A strict-correlation bound on the ground state of four electrons hopping on 8 sites of a kagome lattice

A finite lattice model has four spin-polarized electrons, at most one per site. Along two unit vectors at 60°, the sites are A (1,0), B (3,0), C (0,1), D (1,1), E (2,1), F (1,2), G (0,3), H (1,3):

   A   B
  C D E
     F
    G H

The Coulomb pair energy 120/r is rounded to w = 120, 69, 60, 45, 40 at squared distances r² = 1, 3, 4, 7, 9. A uniform field, adding 36 per unit of the first coordinate, gives the rounded site energies v = A 36, B 108, C 0, D 36, E 72, F 36, G 0, H 36. With n_i counting the particles on site i, the Hamiltonian is Ĥ = T + Σ v_i n_i + W, where W is the total repulsion and T hops with amplitude −t = −10 along the bonds AC, AD, BE, CD, DE, DF, EF, FG, FH, GH. E₀ is its lowest eigenvalue.

Bounds are rounded outwards (lower ones down, upper ones up). Gaps come from the printed numbers.

The pair energies are
   B   C   D   E   F   G   H
A 60 120 120  69  60  45  40
B     45  69 120  60  40  45
C        120  60  69  60  45
D            120 120  69  60
E                120  60  69
F                    120 120
G                        120

Upper bounds. Without hopping, the best configuration (list of occupied sites) is BCGH, with repulsion 45 + 40 + 45 + 60 + 45 + 120 = 355 and site energy 144, so E₀ ≤ 499. A trial vector from diagonalizing 70 states gives E₀ ≤ 486.90, with ⟨n⟩ = A 0.10, B 0.85, C 0.89, D 0.03, E 0.14, F 0.05, G 0.99, H 0.96 (rounding makes them total 4.01). Gaps are relative to the 12.10 that hopping gains.

Lower bounds. For any potential u, Ĥ = (T + Σ (v_i + u_i) n_i) + (W − Σ u_i n_i). The first part describes free fermions, and is at least the sum of its lowest filled levels, which are rounded down here. The second is classical, and is at least its minimum over the 70 configurations.
1. Take u = 0. The filled levels sum to −7.56 − 5.55 + 23.86 + 35.12 = 45.87. The classical minimum is 350, at ABGH. So E₀ ≥ 395.87 (gap 752%).
2. Take u = −v, which leaves bare hopping. The filled levels sum to −28.67 − 17.33 − 10.00 + 2.10 = −53.90. The classical minimum is 355 + 144 = 499, at BCGH. So E₀ ≥ 445.10 (gap 345%).
3. Take the mean field of the trial occupations, Σ_{j≠i} w_ij ⟨n_j⟩, rounded and shifted: u = (106, 0, 17, 175, 147, 222, 73, 68). The filled levels sum to 15.60 + 69.22 + 106.64 + 107.09 = 298.55. The classical minimum is 474 − 548 = −74, at AEFG. So E₀ ≥ 224.55 (gap 2168%).
4. Maximize over u, which is Kohn–Sham theory with the strictly correlated functional, and round: u = (69, 0, 79, 109, 58, 107, 80, 68). The filled levels sum to 72.98 + 74.03 + 103.03 + 106.73 = 356.77. The classical minimum is 414 − 286 = 128, at ACEG (tied with ADGH, AEGH, BCDH, BCFG and BCGH). So E₀ ≥ 484.77 (gap 18%).

Before u is rounded, mixtures of the free ground states and of the classical minima share one density, A 0.21, B 0.79, C 0.87, D 0.06, E 0.18, F 0.08, G 0.97, H 0.85 (uncertified; rounding makes them total 4.01). The determinant of the filled levels is itself a trial state, with energy at most 489.1. The gap of 2.13 has two sources: the trial vector lies 0.80 above step 4's sum of levels and 1.33 above its classical minimum. Eight of the vector's likeliest configurations are
configuration | repulsion W | Σu | W − Σu above its minimum | probability
BCGH | 45 + 40 + 45 + 60 + 45 + 120 = 355 | 227 | 0 | 0.712
CEGH | 60 + 60 + 45 + 60 + 69 + 120 = 414 | 285 | 1 | 0.116
ABGH | 60 + 45 + 40 + 40 + 45 + 120 = 350 | 217 | 5 | 0.075
BCFG | 45 + 60 + 40 + 69 + 60 + 120 = 394 | 266 | 0 | 0.035
BDGH | 69 + 40 + 45 + 69 + 60 + 120 = 403 | 257 | 18 | 0.016
AEGH | 69 + 45 + 40 + 60 + 69 + 120 = 403 | 275 | 0 | 0.014
BCFH | 45 + 60 + 45 + 69 + 45 + 120 = 384 | 254 | 2 | 0.0093
CDGH | 120 + 60 + 45 + 69 + 60 + 120 = 474 | 336 | 10 | 0.0060

Changing the hopping, with u optimized anew and each gap relative to that hopping's gain:
t | E₀ ≥, with u = 0 | E₀ ≥, best u | E₀ ≤ | gap
2 | 417.3 | 498.432 | 498.487 | 11%
8 | 401.6 | 489.83 | 491.09 | 16%
10 | 395.8 | 484.77 | 486.90 | 18%
20 | 363.7 | 449.03 | 457.26 | 20%
80 | 97.7 | 165.27 | 177.48 | 3.8%
200 | −540.7 | −467.05 | −459.09 | 0.83%